TM gap above band 6 of a rectangular photonic crystal of round rods, with plane group p2gg

Light in the plane of an infinite crystal obeys −∇²E = (2πν)² εE, for the field perpendicular to the plane, where ν is 1 over the vacuum wavelength. The cell is spanned by perpendicular vectors of lengths 1 and 1.25. With centres in fractional coordinates, ε = 16 in discs of radius 0.11 centred at (0, 0) and (1/2, 1/2); ε = 16 in discs of radius 0.08 centred at (0.15, 0.65), (0.35, 0.15), (0.65, 0.85) and (0.85, 0.35); and ε = 1 elsewhere. Bound max ν₆(k) and min ν₇(k) over the Brillouin zone.

Bounds, including that on |k|, are rounded outwards (lower ones down, upper ones up). So are the percentages that bound gap/midgap, which come from the printed bounds on ν.

Wave vectors are listed in the reciprocal basis, so exp(2πi G·r) is periodic for integers G = (h, j), and |G|² = h² + 0.64j². The discs fill f = 2×π×0.11²/1.25 ≈ 0.06082 and 4×π×0.08²/1.25 ≈ 0.06434 of the cell. So ε has mean 2.877 and Fourier coefficients 15 × Σ f F S, where F = 2J₁(x)/x at x = 2π|G| × radius, and S is the mean of exp(−2πi G·r) over the centres. These are the first few, with each entry calculated from unrounded values:

G | G² | x | F | S | coefficient
(0, 1) | 0.64 | 0.55, 0.40 | 0.962, 0.980 | 0, 0 | 0
(1, 0) | 1 | 0.69, 0.50 | 0.941, 0.969 | 0, 0 | 0
(1, 1) | 1.64 | 0.89, 0.64 | 0.905, 0.949 | 1, −0.345 | 0.509
(0, 2) | 2.56 | 1.11, 0.80 | 0.855, 0.921 | 1, −0.309 | 0.505
(1, 2) | 3.56 | 1.30, 0.95 | 0.802, 0.892 | 0, −0.769 | −0.662
(2, 0) | 4 | 1.38, 1.01 | 0.779, 0.879 | 1, −0.309 | 0.449
(2, 1) | 4.64 | 1.49, 1.08 | 0.747, 0.860 | 0, 0.769 | 0.639

Write [g] for a function's matrix in the kept plane waves. Ritz's method, with [ε], gives upper bounds. By Cauchy–Schwarz, multiplication by a positive g is at least the operator that is [1/g]⁻¹ on those waves and 0 on the rest. Apply that to g = c − ε, with a constant c > 16. The omitted waves then decouple and see ε = c. So replacing [ε] by c − [1/g]⁻¹ gives lower bounds, so long as each omitted wave has |k + G|² ≥ cν².

Symmetry and time reversal leave 1/4 of the zone, a quadrilateral with corners Γ = (0, 0), Y = (0, 1/2), X = (1/2, 0) and S = (1/2, 1/2). There |k| ≤ 0.6404, so c = (least omitted |G| − 0.6404)²/0.89², rounded down, serves up to ν = 0.89. Where a coarse search puts the edges:

waves | next G² | c | ν₆ at S | ν₇ at Γ | time
15 | 4 | 2.33 | ≤ 0.637, no lower bound | ≤ 0.940, no lower bound | 4 ms
47 | 11.56 | 9.61 | ≤ 0.559, no lower bound | ≤ 0.878, no lower bound | 6 ms
133 | 35.24 | 35.4 | [0.520, 0.538] | [0.775, 0.810] | 41 ms
353 | 89.96 | 98.7 | [0.5324, 0.5360] | [0.7965, 0.8025] | 0.3 s

With 353 waves, the symmetry points and corners have:

k | vacuum ν² | ν₆ | ν₇
Γ | 0, 16/25 (×2), 1 (×2), 41/25 (×4) | [0.507, 0.511] | [0.796, 0.803]
Y | 4/25 (×2), 29/25 (×4), 36/25 (×2) | [0.511, 0.516] | [0.816, 0.823]
X | 1/4 (×2), 0.89 (×4), 9/4 (×2) | [0.508, 0.512] | [0.810, 0.817]
S | 0.41 (×4), 1.69 (×4) | [0.532, 0.536] | [0.815, 0.822]

The quadratic form is convex in k. So on a triangle, the top Ritz value in the centre's six lowest states is greatest at a corner, and bounds ν₆ from above. Five triangles give ν₆ ≤ 0.5556:

corners | its ν there
Γ, Y, (1/4, 1/4) | 0.5215, 0.5366, 0.5435
Γ, X, (1/4, 1/4) | 0.5426, 0.5390, 0.5364
(1/4, 1/4), Y, S | 0.5374, 0.5433, 0.5556
(1/4, 1/4), X, (1/2, 1/4) | 0.5452, 0.5187, 0.5306
(1/4, 1/4), (1/2, 1/4), S | 0.5408, 0.5312, 0.5473

For ν₇, take the lower-bound form, replace it by its tangent in k at the centre, and add a large penalty, of rank six, on its own six lowest states there. The least eigenvalue is then at most ν₇², and concave in k, so it's least at a corner. Five triangles give ν₇ ≥ 0.7816:

corners | its ν there
Γ, Y, (1/4, 1/4) | 0.7816, 0.8032, 0.7988
Γ, (1/4, 0), (1/4, 1/4) | 0.7871, 0.7979, 0.7983
(1/4, 0), X, (1/4, 1/4) | 0.7980, 0.8012, 0.7991
(1/4, 1/4), Y, S | 0.8005, 0.7970, 0.8001
(1/4, 1/4), X, S | 0.7998, 0.7937, 0.8006

Now bisect the worst cell repeatedly, each half keeping its parent's bound if that is better.

triangles | max ν₆ ≤ | min ν₇ ≥ | gap/midgap ≥ | time
2 + 2 | 0.5778 | 0.7574 | 26.9% | 0.2 s
5 + 5 | 0.5556 | 0.7816 | 33.8% | 0.5 s
20 + 20 | 0.5384 | 0.7964 | 38.6% | 2.2 s
80 + 20 | 0.5360 | 0.7964 | 39.0% | 3.7 s

So 0.5360 < ν < 0.7964 has no TM mode. Conversely ν₆ ≥ 0.5324 at S and ν₇ ≤ 0.8025 at Γ, which encloses both edges and limits the ratio to 40.5%. Before rounding, the cutoff's uncertainty in those two levels makes up nearly all of the enclosures' combined width. Those two Ritz states hold 92% and 76% of their electric energy where ε = 16.

TE modes fill this gap: band 2 runs from below 0.358 at Y to above 0.654 at Γ and band 4 runs from below 0.584 at S to above 0.808 at Γ.

With 147 waves and other sizes:

radius | max ν₆ | min ν₇
0.095, 0.065 | [0.565, 0.604] | [0.845, 0.913]
0.105, 0.075 | [0.527, 0.558] | [0.785, 0.841]
0.115, 0.085 | [0.495, 0.520] | [0.729, 0.777]
0.125, 0.095 | [0.469, 0.490] | [0.677, 0.720]

Raising ε anywhere lowers every frequency, so 0.604 < ν < 0.677 stays free of TM modes even if each radius errs independently by up to 0.015.